A biaxial molecular magnet of spin 33/2 in a field along its medium axis: bounds from sums of squares

A giant spin has the anisotropy D S_z² + E′(S_x² − S_y²), with D = −1 and E′ = −0.1, so that z is its easy axis and y its hard one. The Zeeman field is (15, 0, 0). On the 34 states of S = 33/2, with [S_x, S_y] = iS_z,
H = −0.1 S_x² + 0.1 S_y² − S_z² − 15 S_x.
Bound the lowest eigenvalue E.

Bounds are rounded outwards (lower ones down, upper ones up). Gaps and percentages come from the printed numbers, unless stated otherwise.

A coherent state along the unit vector n has ⟨S_x²⟩ = 264 n_x² + 8.25, so ⟨H⟩ = −26.4 n_x² + 26.4 n_y² − 264 n_z² − 247.5 n_x − 8.25. At n = (0.52, 0, √0.7296), E ≤ −336.702. At the unrounded minimum the curvatures of ⟨H⟩/S are 20.988 and 35.200, so harmonic fluctuations would lower its −336.7031 by (√35.200 − √20.988)²/4, to −337.1599 (uncertified). With m the projection on the unrounded best n, the states m = 31/2 and 29/2 lie 28.1 and 54.9 above m = 33/2, and |⟨33/2|H|29/2⟩| ≈ 5.10. Mixing m ≥ 29/2 gives E ≤ −337.1762, m ≥ 25/2 gives E ≤ −337.1999, m ≥ 17/2 gives E ≤ −337.2023 and m ≥ 1/2 gives E ≤ −337.2024.

Berezin–Lieb. H is an integral over coherent-state projectors, which resolve the identity, of a function found by S_x → 17.5 n_x and S_x² → 17.5·18 n_x² − 8.75. So E is at least that function's minimum on the sphere. The function is −31.5 n_x² + 31.5 n_y² − 315 n_z² − 262.5 n_x + 8.75. Adding 315 (n² − 1) and completing squares, E ≥ 8.75 − 315 − 131.25²/283.5 ≥ −367.014.

Real squares. Adding 1 times the Casimir S_x² + S_y² + S_z² = 288.75 gives H + 288.75 = 0.9 S_x² + 1.1 S_y² − 15 S_x. Completing each square, E ≥ −288.75 − 7.5²/0.9 ≥ −351.250. Equality would need the sharp values S_x ≈ 8.33 and S_y = 0, against ΔS_y ΔS_z ≥ |⟨S_x⟩|/2 ≈ 4.165.

Complex squares are positive too, and bring in the commutators:
A = 0.9004 S_x − 7.49, A†A = 0.81072016 S_x² − 13.487992 S_x + 56.1001,
B = 0.0004 S_z − 0.02 iS_y, B†B = 0.0004 S_y² + 0.00000016 S_z² − 0.000008 S_x.
With 1.0004 times the Casimir,
H + 288.8655 = 0.9004 S_x² + 1.1004 S_y² + 0.0004 S_z² − 15 S_x = A†A/0.9004 + B†B/0.0004 + r S_y² − 7.49²/0.9004,
where r = 1.1004 − 0.02²/0.0004 ≈ 0.10 > 0. So E ≥ −288.8655 − 7.49²/0.9004 ≥ −351.172.

Diagonalization gives E ≤ −337.20265, which is about 0.500 below the best coherent state's −336.7031. Gaps are shares of that 0.500. The ground state's unrounded moments give ⟨A†A/0.9004⟩ ≈ 7.2, ⟨B†B/0.0004⟩ ≈ 6.2 and ⟨r S_y²⟩ ≈ 0.63. The harmonic estimate is too high by 8.6%. The best sums of squares of polynomials of degree d in the spin give these bounds, beside the (uncertified) moments of their dual solutions. Each row has its own certificate, which isn't printed, so d = 1 can beat the rounded squares above.
d | operators | E ≥ | gap | ⟨S_x²⟩ | ⟨S_y²⟩ | ⟨S_z²⟩ | ⟨S_x⟩ | time
1 | 4 | −351.16310 | 2792% | 69.19 | 0.08 | 219.48 | 8.32 | 30 ms
2 | 9 | −337.35142 | 30% | 84.16 | 5.83 | 198.75 | 8.72 | 80 ms
3 | 16 | −337.20802 | 1.1% | 83.28 | 6.23 | 199.24 | 8.68 | 0.2 s
4 | 25 | −337.20317 | 0.10% | 83.21 | 6.25 | 199.29 | 8.68 | 0.6 s
exact | – | −337.20266 | – | 83.20 | 6.25 | 199.30 | 8.68 | –

For other spins, with the linear terms multiplied by S/16.5, the energy, that scale and each method's gap are below. The row S = 33/2 uses the figures above, and the others unrounded ones.
S | E ≤ | scale | Berezin–Lieb | real squares | d = 1 | d = 2
4 | −20.649 | 0.452 | 1701% | 669% | 654% | 5.3%
8 | −80.004 | 0.332 | 4487% | 2012% | 1988% | 43%
33/2 | −337.202 | 0.500 | 5962% | 2809% | 2792% | 30%
33 | −1343.777 | 0.931 | 6293% | 3031% | 3021% | 14%
66 | −5365.435 | 1.80 | 6445% | 3139% | 3133% | 6.9%